The magnetization curve of the spin-1 Heisenberg dimerized J₁–J₂ chain

Each cell n ∈ ℤ has spins aₙ and bₙ of length 1 (ħ = 1), and

H = H₀ − h Sᶻ_total, with H₀ = Σₙ [aₙ·bₙ + 0.5 bₙ·aₙ₊₁ + 0.75 (aₙ·aₙ₊₁ + bₙ·bₙ₊₁)].

Bound M, the ground state's Sᶻ per cell, for h ≥ 0.

Bounds on energies, M and h are rounded outwards (lower ones down, upper ones up). Widths come from the printed bounds.

Let e(h) be the ground-state energy per cell. At h = 3.2, the translates of

K = 0.3 a₁·b₁ + 0.7 a₂·b₂ + 0.5 b₁·a₂ + 0.5 a₁·a₂ + 0.25 a₂·a₃ + 0.75 b₁·b₂ − aᶻ₁ − 2 aᶻ₂ − 0.2 aᶻ₃ − 1.4 bᶻ₁ − 1.8 bᶻ₂

add up to H. The lowest sectors of K begin at −4.493 for total Sᶻ = 1 (45 states), −4.5242 for 2 (30), −4.494 for 3 (15) and −4.212 for 4 (5). So e(3.2) ≥ −4.525.

Below, L ≤ e comes in the same way from clusters of up to six spins, with the best added operator that cancels between translates. These are separate certificates, which are not printed, and L(3.2) = −4.399 improves on the bound from K. A matrix-product state with ⟨H₀⟩ ≤ ε and magnetization m (both rounded safely) gives e ≤ U = ε − hm, rounded up. Reversing all spins shows that M ≥ 0 for h > 0. A ground state at h is a trial state at h′, so (h′ − h)M ≤ U(h) − L(h′), and the best h′ on each side gives the last column. A cluster certificate proves M = 2 for h > 5.001.

h | ε | m | U | L | proved M
0 | −2.7288 | 0 | −2.7288 | −2.836 | within ±0.19
0.4 | −2.7102 | 0.0529 | −2.7313 | −2.843 | 0 to 0.32
0.8 | −2.626 | 0.1949 | −2.7819 | −2.875 | 0 to 0.45
1.2 | −2.4851 | 0.3356 | −2.8878 | −2.981 | 0.05 to 0.62
1.6 | −2.2773 | 0.4839 | −3.0515 | −3.136 | 0.22 to 0.75
2 | −2.0018 | 0.6369 | −3.2756 | −3.379 | 0.36 to 0.91
2.4 | −1.6591 | 0.7926 | −3.5613 | −3.648 | 0.53 to 1.05
2.8 | −1.2471 | 0.9511 | −3.9101 | −3.999 | 0.66 to 1.21
3.2 | −0.767 | 1.1111 | −4.3225 | −4.399 | 0.84 to 1.36
3.6 | −0.2107 | 1.2747 | −4.7996 | −4.871 | 1.00 to 1.51
4 | 0.4235 | 1.4415 | −5.3425 | −5.405 | 1.17 to 1.65
4.4 | 1.1257 | 1.6087 | −5.9525 | −6.00001 | 1.36 to 1.79
4.8 | 1.9244 | 1.7821 | −6.6296 | −6.667 | 1.57 to 1.93
5.2 | 3 | 2 | −7.4 | −7.4 | 2

The trial magnetization rises at every step of this grid until it saturates.

At h = 2.4, the rows 1.6 and 3.2 give (−3.136 + 3.5613)/0.8 ≤ M ≤ (−3.5613 + 4.399)/0.8. That interval depends on the cluster (a run of sites in the order a₁, b₁, a₂, …) as follows. The row a₁…a₃ beats the −4.525 of K on the same cluster, because K has only simple weights and no other added operator.

best of up to three clusters of each length, by the sum of both L | L(1.6) | L(3.2) | M(2.4) | width, as a part of saturation | time
a₁…b₂ | −3.476 | −4.602 | 0.10 to 1.31 | 61% | 0.1 s
a₁…a₃ | −3.256 | −4.468 | 0.38 to 1.14 | 38% | 0.3 s
first table (up to 6 spins) | −3.136 | −4.399 | 0.53 to 1.05 | 26% | 3 s

The rounded table can't prove an exactly flat plateau, but it limits how wide one can be. A state of magnetization M has ⟨H₀⟩ ≥ L + hM for every row of the first table. To be a ground state it must lie at or below every trial energy, which is possible only between the fields listed here for chosen values of M.

M | ⟨H₀⟩ ≥ | lowest h | highest h
0 | −2.836 | 0 | (−2.4851 + 2.836)/0.3356 ≤ 1.05
1 | −1.199 | (−1.199 + 1.6591)/(1 − 0.7926) ≥ 2.21 | (−0.2107 + 1.199)/(1.2747 − 1) ≤ 3.60